Ising square pyramid of five spins with a mode that stretches two bonds

With Pauli matrices X, Y, Z, and no cut-off on the quanta, whose energy is the unit,
H = h + a†a + gV(a + a†), g = 0.6,
h = 0.25(X₁ + X₂ + X₃ + X₄ + X₅) − 0.25(Z₁Z₂ + Z₁Z₃ + Z₁Z₄ + Z₁Z₅ + Z₂Z₃ + Z₂Z₅ + Z₃Z₄ + Z₄Z₅),
V = Z₁Z₅ + Z₃Z₄.
Enclose the lowest energy E.

Bounds are rounded outwards (lower ones down, upper ones up). Gaps come from the printed numbers.

h has the lowest level −2.207. With |A|² = A†A, dropping |a + gV|² leaves h − 0.36V² ≥ −3.568, where
V² = 2 + 2Z₁Z₃Z₄Z₅.
The bound ignores the commutators
C = [h, V] = −0.5i(Y₁Z₅ + Z₁Y₅ + Y₃Z₄ + Z₃Y₄),
D = [V, C] = −X₁ − X₃ − X₄ − X₅,
C†C = 1 + 0.5(X₁X₅ + X₃X₄) + 0.5(Y₁Y₃Z₄Z₅ + Y₁Z₃Y₄Z₅ + Z₁Y₃Z₄Y₅ + Z₁Z₃Y₄Y₅).

Eigenstates have ⟨[H, Va]⟩ = ⟨(C − V)a − gV²⟩ = 0. Adding cg times this and its adjoint turns the square into |a + g(1 − c)V − gcC|², and leaves h − g²[(1 + c²)V² − c(1 − c)D + c²C†C]. Its lowest level, a lower bound on E for any c, is at least −3.564 at c = 0.02, −3.562 at 0.03, −3.560 at 0.05, −3.564 at 0.1 and −3.578 at 0.15 (near the best of eleven values tried, 10 ms in all). For c = 0.05 the operator is
h − 0.3609V² + 0.0171D − 0.0009C†C = −0.7227 + 0.2329(X₁ + X₃ + X₄ + X₅) + 0.25X₂ − 0.25(Z₁Z₂ + Z₁Z₃ + Z₁Z₄ + Z₁Z₅ + Z₂Z₃ + Z₂Z₅ + Z₃Z₄ + Z₄Z₅) − 0.00045(X₁X₅ + X₃X₄) − 0.00045(Y₁Y₃Z₄Z₅ + Y₁Z₃Y₄Z₅ + Z₁Y₃Z₄Y₅ + Z₁Z₃Y₄Y₅) − 0.7218Z₁Z₃Z₄Z₅.

The adiabatic bound works with the coordinate q = (a + a†)/2 instead. The zero-point energy of an oscillator of frequency κ gives a†a ≥ (1 − κ²)q² − (1 − κ)/2, and what is left can be minimized at each q. The lowest level of h + 1.2qV is concave in q, so it lies above its chords, and its slope is at most 2.4 in size. At q = −1.4, −1.2, …, 1.4 it is at least −5.452, −4.978, −4.505, −4.034, −3.566, −3.102, −2.647, −2.208, −1.813, −1.606, −1.819, −2.205, −2.639, −3.091, −3.553. With κ = 0.15 the worst piece is −2.134 + 2.37q + 0.9775q² − 0.425, at q ≈ −1.212, so E ≥ −3.996. A finer and wider grid gives −3.995 at κ = 0.15, and a coherent state at q = −1.2 gives E ≤ −3.537.

Ritz gives −2.939 with 1 quantum, −3.275 with 2, −3.503 with 4 and −3.54170 with 8. From below, E ≥ x if every 32×32 pivot Fₙ = h + n − x − (n + 1)g²VFₙ₊₁⁻¹V is positive, where a completed square shows Fₙ ≥ n/2 for large n. With that and Ritz at 21 quanta, E is in [−3.5418153, −3.5418152] (60 ms). Relative to the shift from h's level (≈ 1.33) the gaps are 2.0% (square), 1.4% (commutator) and 34% (adiabatic).

uncertified means | h | V² | D | C†C
lowest level at c = 0 | −2.17 | 3.88 | 0.73 | 1.02
at c = 0.05 | −2.16 | 3.90 | 0.67 | 1.02
Ritz state, with ⟨a†a⟩ ≈ 1.4 | −2.14 | 3.94 | 0.50 | 1.05

As g varies, with the lower bounds on the left:
g | square | commutator (c) | adiabatic (κ) | E | coherent state
0.15 | −2.289 | −2.287 (0.1) | −2.503 (0.7) | [−2.283, −2.282] | −2.279
0.3 | −2.537 | −2.533 (0.1) | −2.872 (0.45) | [−2.521, −2.520] | −2.513
0.45 | −2.961 | −2.955 (0.1) | −3.357 (0.3) | [−2.937, −2.936] | −2.930
0.6 | −3.568 | −3.560 (0.05) | −3.995 (0.15) | [−3.542, −3.541] | −3.537
0.9 | −5.335 | −5.328 (0.03) | −5.795 (0.1) | [−5.314, −5.313] | −5.311
1.2 | −7.836 | −7.831 (0.02) | −8.310 (0.05) | [−7.821, −7.820] | −7.819